Building the Kantorovich potential of three electrons on 6 sites of a square lattice

A finite lattice model has three electrons, at most two per site. The sites are A (0,0), B (1,0), C (0,1), D (1,1), E (0,2), F (1,2):

  A B
  C D
  E F

The Coulomb pair energy 100/r is rounded to w = 100, 71, 50, 45 at squared distances r² = 1, 2, 4, 5. A pair on one site has w = 200. The mean occupations are ρ = A 0.4, B 0.2, C 1.5, D 0.4, E 0.3, F 0.2. A plan is a mixture of configurations (lists of occupied sites) with these means, and V is the least mean repulsion of any plan. No quantum state with these occupations has less.

The pair energies are
    A   B   C   D   E   F
A 200 100 100  71  50  45
B     200  71 100  45  50
C         200 100 100  71
D             200  71 100
E                 200 100
F                     200

Given any potential u on the sites, call a configuration's repulsion minus its sum of u its net energy. If c is the lowest of the 50 net energies, averaging gives V ≥ c + Σ u_i ρ_i. Start from u = 0. The lowest configurations are ADE, BCF, so V ≥ c = 71 + 50 + 71 = 192.

If every lowest configuration has at most k electrons in a set S, but ρ(S) > k, raising u on S by δ gains δ(ρ(S) − k), until a fuller configuration ties. Each step scans many sets for an S with a large gain. It lists the configurations that are lowest, then one that ties with them soonest and its present net energy.
1. S = C has ρ = 1.5 but gets at most 1 from ADE, BCF. BCC has 2 there, at 342, so δ = 150. Now u = (0, 0, 150, 0, 0, 0), c = 42, V ≥ 267.
2. S = ACDE has ρ = 2.6 but gets at most 2 from BCC, BCF, CCF. ACC has 3 there, at 400 − 150 − 150 = 100, so δ = 58. Now u = (58, 0, 208, 58, 58, 0), c = −74, V ≥ 301.8.
3. S = ABDF has ρ = 1.2 but gets at most 1 from ACC, ACE, BCC, CCD, CCE, CCF. ACD has 2 there, at 271 − 58 − 208 − 58 = −53, so δ = 21. Now u = (79, 21, 208, 79, 58, 21), c = −95, V ≥ 306.
4. S = BDEF has ρ = 1.1 but gets at most 1 from ACC, ACD, ACE, BCC, CCD, CCF. CDE has 2 there, at 271 − 208 − 79 − 58 = −74, so δ = 21. Now u = (79, 42, 208, 100, 79, 42), c = −116, V ≥ 308.1.

The lowest configurations can now be mixed into ρ, and such a plan attains the bound:
probability | configuration | repulsion | sum of u
0.2 | ACD | 100 + 71 + 100 = 271 | 387
0.2 | ACE | 100 + 50 + 100 = 250 | 366
0.2 | BCC | 71 + 71 + 200 = 342 | 458
0.2 | CCF | 200 + 71 + 71 = 342 | 458
0.1 | CCD | 200 + 100 + 100 = 400 | 516
0.1 | CDE | 100 + 100 + 71 = 271 | 387
Hence V = 0.2·271 + 0.2·250 + 0.2·342 + 0.2·342 + 0.1·400 + 0.1·271 = 308.1, which is 237.68 below the mean field, ½Σ_ij w_ij ρ_i ρ_j = 545.78. Relative to that 237.68, the gap was 49% initially, 17% after step 1, 2.7% after step 2 and 0.88% after step 3.

Since c doesn't depend on ρ, the same u is a tangent bound for every other density:
charge moved | tangent bound | exact | an optimal plan
0.1 from D to A | 308.1 − 0.1·21 = 306 | 306 | 0.3 ACE + 0.2 ACD + 0.2 BCC + 0.2 CCF + 0.1 CCD
0.2 from E to A | 308.1 + 0.2·0 = 308.1 | 310.2 | 0.4 ACD + 0.2 BCC + 0.2 CCF + 0.1 ACC + 0.1 ACE
0.3 from C to F | 308.1 − 0.3·166 = 258.3 | 260.8 | 0.2 ACD + 0.2 ACF + 0.2 CCF + 0.2 CDE + 0.1 BCE + 0.1 BCF
0.3 from E to C | 308.1 + 0.3·129 = 346.8 | 351 | 0.2 ACC + 0.2 ACD + 0.2 BCC + 0.2 CCD + 0.2 CCF